An electron and a repulsive charge in a spherical cavity: Temple and Lehmann bounds

In effective atomic units, H = −½∇² + 1/r acts in the 3D continuum region r < 1, with ψ = 0 at r = 1. Enclose E, the second level with ℓ = 1. Levels are counted within that sector.

Bounds, including intermediate ones, are rounded outwards (lower ones down, upper ones up). Gaps and percentages come from the printed numbers.

If E < ρ ≤ E₃, the third level, then (H − E)(H − ρ) ≥ 0. That gives Temple's E ≥ ⟨H⟩ − variance/(ρ − ⟨H⟩) whenever ⟨H⟩ < ρ. Since 1/r ≥ 1, and the third level without it is at least 59.44, E₃ ≥ 60.44. Rounding down, take ρ = 60.

Put r = x and write the radial function as r f(x). On 0 < x < 1,
  Hf = [−x f″ − 4f′ + 2f]/(2x).
The measure is x⁴ dx, and f needs f(1) = 0. The first four basis functions are
  f₁ = 1 − x,  Hf₁ = 3/x − 1
  f₂ = x − x²,  Hf₂ = −2/x + 6 − x
  f₃ = x² − x³,  Hf₃ = −5 + 10x − x²
  f₄ = x³ − x⁴,  Hf₄ = −9x + 15x² − x³
i, j | ⟨fᵢ, fⱼ⟩ | ⟨fᵢ, Hfⱼ⟩ | ⟨Hfᵢ, Hfⱼ⟩
1, 1 | 1/105 | 7/60 | 17/10
1, 2 | 1/168 | 8/105 | 41/30
2, 2 | 1/252 | 7/120 | 31/21
1, 3 | 1/252 | 3/56 | 103/84
2, 3 | 1/360 | 23/504 | 253/168
3, 3 | 1/495 | 97/2520 | 209/126
1, 4 | 1/360 | 5/126 | 323/280
2, 4 | 1/495 | 23/630 | 3817/2520
3, 4 | 1/660 | 43/1320 | 1103/630
4, 4 | 1/858 | 19/660 | 589/308

The 2×2 secular equation 5ε² − 236ε + 2118 = 0 has roots 12.052 and 35.149 (rounded up), so E ≤ 35.149. Lehmann's vector, which maximizes the Temple bound, is near
  f = 2f₁ − 3f₂ = 2 − 5x + 3x²,
  Hf = 12/x − 20 + 3x,
with ⟨H⟩ = 65/2 ≈ 32.5 and variance 491.8. Subtracting 491.8/27.5 ≈ 17.9 gives E ≥ 14.6.
The 3×3 secular equation 4ε³ − 477ε² + 15000ε − 117843 = 0 has roots 11.929, 33.422 and 73.901 (rounded up), so E ≤ 33.422. Lehmann's vector is near
  f = 6f₁ − 15f₂ + 8f₃ = 6 − 21x + 23x² − 8x³,
  Hf = 48/x − 136 + 95x − 8x²,
with ⟨H⟩ = 7337/218 ≈ 33.656 and variance 111.8. Subtracting 111.8/26.34 ≈ 4.244 gives E ≥ 29.41.
The 4×4 secular equation ε⁴ − 246.000ε³ + 18352.7ε² − 477485ε + 3.48136e6 ≈ 0 has roots 11.927, 32.239, 67.299 and 134.54 (rounded up), so E ≤ 32.239. Lehmann's vector is near
  f = 5f₁ + 14f₂ − 60f₃ + 38f₄ = 5 + 9x − 74x² + 98x³ − 38x⁴,
  Hf = −13/x + 379 − 956x + 630x² − 38x³,
with ⟨H⟩ = 311103/9596 ≈ 32.420 and variance 12.76. Subtracting 12.76/27.58 ≈ 0.463 gives E ≥ 31.957.

More polynomials close the gap, which is given relative to Δ = E₃ − E ≈ 29.9:
functions | Ritz upper | Temple with Ritz's vector | Lehmann lower | gap/Δ | seconds
2 | 36 | 13 | 14 | 0.74 | 0.003
3 | 33.5 | 28.0 | 29.4 | 0.14 | 0.004
4 | 32.24 | 31.16 | 31.96 | 0.0094 | 0.003
5 | 32.190 | 31.975 | 32.118 | 0.0024 | 0.005
7 | 32.17378 | 32.17186 | 32.17299 | 2.6e-5 | 0.01
9 | 32.1737133 | 32.1737077 | 32.1737111 | 7.4e-8 | 0.01

The lower bound that each floor gives, with four functions (the last is min Hψ/ψ for a polynomial with two nodes):
floor | ρ | Lehmann
potential's minimum | 60.44 | 31.967
local energy | 62.1 | 31.992
At ρ = 60, raising the lower bound from 31.96 to 32.1737111 closes 76% of the 4-function gap.

Local-energy bounds on the same level with ∂ψ/∂r = −σψ at r = 1:
σ | lower | upper
0 | 19.752 | 19.753
1 | 20.809 | 20.810
10 | 27.058 | 27.059
∞ (ψ = 0) | 32.173 | 32.174